A particle in a convex octagon

The vertices are A(1, 0), B(3, 0), C(9, 2), D(10, 3), E(9, 4), F(5, 4), G(0, 3) and H(0, 1). Bound the lowest eigenvalue λ of the continuum −∇² with hard walls.

Bounds are rounded outwards (lower ones down, upper ones up), and mean energies are rounded up. Gaps and errors come from the printed bounds.

Each side has a linear function d that vanishes on it, and a point's distance from it is d/|∇d|.

side | function | length | value at (3, 2) | length/distance
AB | d₁ = y | 2 | 2 | 1
BC | d₂ = 3y + 3 − x | 2√10 | 6 | 10/3
CD | d₃ = y + 7 − x | √2 | 6 | 1/3
DE | d₄ = 13 − x − y | √2 | 8 | 1/4
EF | d₅ = 4 − y | 4 | 2 | 2
FG | d₆ = x + 15 − 5y | √26 | 8 | 13/4
GH | d₇ = x | 2 | 3 | 2/3
HA | d₈ = x + y − 1 | √2 | 4 | 1/2

The area is S = 28, the perimeter P = 23.666, and the last column adds up to Q = 11.333. As 2d₁ + d₂ + d₆ = 18, the inradius is R ≤ 18/(2 + √10 + √26) ≤ 1.755. With j = 2.4048255… the first zero of J₀, the classical inequalities for convex regions give:

name | inequality | bound
Hersch | λ ≥ (π/2R)² | 0.8010
Makai | λ ≥ (πP/4S)² | 0.4406
Faber–Krahn | λ ≥ πj²/S | 0.6488
Pólya–Szegő | λ ≤ j²Q/2S | 1.171
Pólya | λ ≤ (πP/2S)² | 1.763

Next, |∇ψ|² = (1/10)(∂xψ − 3∂yψ)² + (1/10)(3∂xψ + ∂yψ)². The longest chords in these directions are (9/8)×(1, −3) (between B and (15/8, 27/8)) and 3×(3, 1) (between H and E). On a chord t×v, the squared derivative along v costs at least π²/t², so λ ≥ π²(32/405 + 1/90) ≥ 0.8894.

Barta's bound is the infimum of −∇²φ/φ for a positive φ. With φ = d₁^0.2 d₂^0.8 d₃^0.2 d₄^0.9 d₅^0.1 d₆^0.9 d₇^0.6 d₈^0.5 that ratio is

0.16/d₁² + 1.6/d₂² + 0.32/d₃² + 0.18/d₄² + 0.09/d₅² + 2.34/d₆² + 0.24/d₇² + 0.5/d₈² − 0.96/(d₁d₂) − 0.08/(d₁d₃) + 0.36/(d₁d₄) + 0.04/(d₁d₅) + 1.8/(d₁d₆) − 0.2/(d₁d₈) − 1.28/(d₂d₃) + 2.88/(d₂d₄) + 0.48/(d₂d₅) + 23.04/(d₂d₆) + 0.96/(d₂d₇) − 1.6/(d₂d₈) + 0.04/(d₃d₅) + 2.16/(d₃d₆) + 0.24/(d₃d₇) − 0.18/(d₄d₅) − 6.48/(d₄d₆) + 1.08/(d₄d₇) + 1.8/(d₄d₈) − 0.9/(d₅d₆) + 0.1/(d₅d₈) − 1.08/(d₆d₇) + 3.6/(d₆d₈) − 0.6/(d₇d₈).

Exact Bernstein coefficients on 32 triangles show it to be at least 0.794. At (3.1, 1.9), where d = (1.9, 5.6, 5.8, 8, 2.1, 8.6, 3.1, 4), it is 0.7966. This bound is below Hersch's.

Crouzeix–Raviart elements prove λ₂ ≥ 1.56, so Temple's bound is mean − variance/(1.56 − mean). The trial states are d₁d₂d₃d₄d₅d₆d₇d₈ times a polynomial. The mean energy and variance below belong to the polynomial that is best for Temple, and Rayleigh's upper bound has its own.

degree | terms | mean | variance | Temple | Rayleigh | gap/Rayleigh | time
0 | 1 | 1.211 | 1.43 | no bound | 1.211 | – | 10 ms
1 | 3 | 1.186 | 1.19 | no bound | 1.182 | – | 10 ms
2 | 6 | 1.122 | 0.946 | no bound | 1.101 | – | 20 ms
4 | 15 | 1.112 | 0.710 | no bound | 1.076 | – | 30 ms
6 | 28 | 1.108 | 0.562 | no bound | 1.068 | – | 40 ms
8 | 45 | 1.104 | 0.459 | 0.097 | 1.0651 | 91% | 80 ms

Lehmann–Goerisch with 1056 quintic finite-element functions gives 1.062524 ≤ λ ≤ 1.062527. Measured from the latter, Temple's error at degree 8 is about 380 times Rayleigh's. At F, with 168.7°, ψ grows as r^1.07, but these polynomials as r².